A local average in the hard-core lattice gas on the bilayer Lieb lattice with two types of bond

The infinite bilayer Lieb lattice has sites A to F in each cell (x,y). With a bare letter meaning cell 0, the bonds of type 1 are the translates of A–B, A–C, A–C(−1,0), A–E, A–E(0,−1), B–D, B–D(−1,0), B–F and B–F(0,−1); those of type 2 are the translates of C–D and E–F. Each site holds n = 0 or 1 particles. The Boltzmann weight has a factor (1 − nᵢnⱼ) for each bond of type 1 and (1/2)^(nᵢnⱼ) for each bond of type 2. Bound ⟨nᵢ⟩ on site C, averaged over the lattice's symmetries, in any periodic Gibbs state.

Bounds are rounded outwards (lower ones down, upper ones up), and the gaps between them come from the printed numbers.

Averaging over lattice symmetries keeps a state Gibbs. In a Gibbs state any finite set of free sites has Boltzmann probabilities given its boundary (the Dobrushin–Lanford–Ruelle equations), but the boundary's distribution is unknown. So any quantity's average lies between its least and greatest conditional mean, and terms that average to zero by symmetry may be added to it first. The tables give these conditional means, with one boundary state for each distinct row of means, and in each ⟨X⟩ is the wanted average. Boundary states that break an exclusion, or leave the free sites no allowed state, cannot occur and are left out.

Let site 0 = C be free, with the boundary 1 = A, 2 = A(1,0), 3 = D. Take X = n₀ and Y = n₃. By symmetry ⟨X⟩ = ⟨Y⟩.
boundary | odds 0:1 | X | Y | X − (X − Y) | X − (1/7)(X − Y)
000 | 1:1 | 1/2 | 0 | 0 | 3/7
001 | 2:1 | 1/3 | 1 | 1.000 | 3/7
010 | 1:0 | 0 | 0 | 0 | 0
011 | 1:0 | 0 | 1 | 1.000 | 0.143
X − (X − Y) is least at 000 and 010, so ⟨X⟩ ≥ 0. X − (1/7)(X − Y) is greatest at 000 and 001, so ⟨X⟩ ≤ 3/7.

Let sites 0 = C(−1,0) and 1 = A be free, with the boundary 2 = A(−1,0), 3 = D(−1,0), 4 = B, 5 = C, 6 = E, 7 = E(0,−1). Take X = n₀, Y = n₁, V = n₂ and W = n₃. By symmetry ⟨Y⟩ = ⟨V⟩ and ⟨X⟩ = ⟨W⟩.
boundary | odds 00:01:10 | X | Y | V | W | X − (8/23)(Y − V) − (3/22)(X − W) | X − (2/7)(Y − V) − (1/7)(X − W)
000000 | 1:1:1 | 1/3 | 1/3 | 0 | 0 | 0.172 | 0.190
000001 | 1:0:1 | 1/2 | 0 | 0 | 0 | 0.432 | 3/7
010000 | 2:2:1 | 1/5 | 2/5 | 0 | 1 | 43/253 | 0.200
010001 | 2:0:1 | 1/3 | 0 | 0 | 1 | 0.424 | 3/7
100000 | 1:1:0 | 0 | 1/2 | 1 | 0 | 0.174 | 0.143
100001 | 1:0:0 | 0 | 0 | 1 | 0 | 0.348 | 0.286
110000 | 1:1:0 | 0 | 1/2 | 1 | 1 | 0.310 | 0.286
110001 | 1:0:0 | 0 | 0 | 1 | 1 | 0.484 | 3/7
X − (8/23)(Y − V) − (3/22)(X − W) is least at 010000, so ⟨X⟩ ≥ 43/253. X − (2/7)(Y − V) − (1/7)(X − W) is greatest at 000001, 010001 and 110001, so ⟨X⟩ ≤ 3/7.

Let sites 0 = C(−1,0), 1 = A and 2 = C be free, with the boundary 3 = A(−1,0), 4 = D(−1,0), 5 = B, 6 = E, 7 = E(0,−1), 8 = A(1,0), 9 = D. Take X = (n₀ + n₂)/2, Y = n₁, V = (n₃ + n₈)/2 and W = (n₄ + n₉)/2. By symmetry ⟨Y⟩ = ⟨V⟩ and ⟨X⟩ = ⟨W⟩.
boundary | odds 000:001:010:100:101 | X | Y | V | W | X − (15/29)(Y − V) − (4/21)(X − W) | X − (2/7)(Y − V) − (1/7)(X − W)
0000000 | 1:1:1:1:1 | 2/5 | 1/5 | 0 | 0 | 0.220 | 0.286
0000001 | 2:1:2:2:1 | 5/16 | 1/4 | 0 | 1/2 | 0.219 | 0.268
0000010 | 1:0:1:1:0 | 1/6 | 1/3 | 1/2 | 0 | 0.221 | 0.190
0000011 | 1:0:1:1:0 | 1/6 | 1/3 | 1/2 | 1/2 | 0.316 | 0.262
0000100 | 1:1:0:1:1 | 1/2 | 0 | 0 | 0 | 0.405 | 3/7
0000101 | 2:1:0:2:1 | 5/12 | 0 | 0 | 1/2 | 0.433 | 3/7
0000110 | 1:0:0:1:0 | 1/4 | 0 | 1/2 | 0 | 0.461 | 0.357
0000111 | 1:0:0:1:0 | 1/4 | 0 | 1/2 | 1/2 | 0.556 | 3/7
0100001 | 4:2:4:2:1 | 3/13 | 4/13 | 0 | 1 | 1727/7917 | 0.253
0100010 | 2:0:2:1:0 | 1/10 | 2/5 | 1/2 | 1/2 | 0.228 | 0.186
0100011 | 2:0:2:1:0 | 1/10 | 2/5 | 1/2 | 1 | 0.323 | 0.257
0100101 | 4:2:0:2:1 | 1/3 | 0 | 0 | 1 | 0.460 | 3/7
0100110 | 2:0:0:1:0 | 1/6 | 0 | 1/2 | 1/2 | 0.489 | 0.357
0100111 | 2:0:0:1:0 | 1/6 | 0 | 1/2 | 1 | 0.584 | 3/7
1000010 | 1:0:1:0:0 | 0 | 1/2 | 1 | 0 | 0.259 | 0.143
1000011 | 1:0:1:0:0 | 0 | 1/2 | 1 | 1/2 | 0.354 | 0.214
1000110 | 1:0:0:0:0 | 0 | 0 | 1 | 0 | 0.517 | 0.286
1000111 | 1:0:0:0:0 | 0 | 0 | 1 | 1/2 | 0.612 | 0.357
1100011 | 1:0:1:0:0 | 0 | 1/2 | 1 | 1 | 0.449 | 0.286
1100111 | 1:0:0:0:0 | 0 | 0 | 1 | 1 | 0.708 | 3/7
X − (15/29)(Y − V) − (4/21)(X − W) is least at 0100001, so ⟨X⟩ ≥ 1727/7917. X − (2/7)(Y − V) − (1/7)(X − W) is greatest at 0000100, 0000101 and four other rows, so ⟨X⟩ ≤ 3/7.

Using every such identity gives a linear program for the boundary states' probabilities. Each row below adds one set of free sites, which replaces any that it contains. Gaps are relative to |⟨nᵢ⟩|, which is 0.357 at the last row's midpoint.
region added | unknowns | ⟨nᵢ⟩ ≥ | ⟨nᵢ⟩ ≤ | gap | time
each single site | 18 | 0.199 | 0.429 | 64% | 0.02 s
C, D | 16 | 0.199 | 0.429 | 64% | 0.02 s
C(−1,0), A | 40 | 0.348 | 0.371 | 6.4% | 0.04 s
A, B | 74 | 0.350 | 0.369 | 5.3% | 0.05 s
C(−1,0), D(−1,0), A | 70 | 0.350 | 0.364 | 3.9% | 0.04 s
C(−1,0), A, C | 109 | 0.3528 | 0.3608 | 2.2% | 0.09 s
C(−1,0), D(−1,0), A, C | 88 | 0.3528 | 0.3603 | 2.1% | 0.06 s
C(−1,0), D(−1,0), A, C, D | 70 | 0.3528 | 0.3603 | 2.1% | 0.05 s
E(0,−1), C(−1,0), D(−1,0), A, C, D | 106 | 0.3547 | 0.3583 | 1.0% | 0.1 s
E(0,−1), F(0,−1), C(−1,0), D(−1,0), A, C, D | 106 | 0.3547 | 0.3583 | 1.0% | 0.1 s

In row 10, the range is [0.0000, 0.5001] from one region and its own symmetries alone, [0.3399, 0.3691] with identities between single sites and [0.3546, 0.3585] with those between pairs. The largest shifts, in total variation, that each neighbour alone can cause in a site's distribution sum to as much as 5×1/2 = 2.50, so Dobrushin's criterion does not apply. With the weight (1/2)^(nᵢnⱼ) changed to w^(nᵢnⱼ), row 10 gives [0.3099, 0.3122] at w = 1/5, [0.3295, 0.3316] at w = 1/3, [0.3802, 0.3848] at w = 2/3 and [0.4005, 0.4056] at w = 4/5.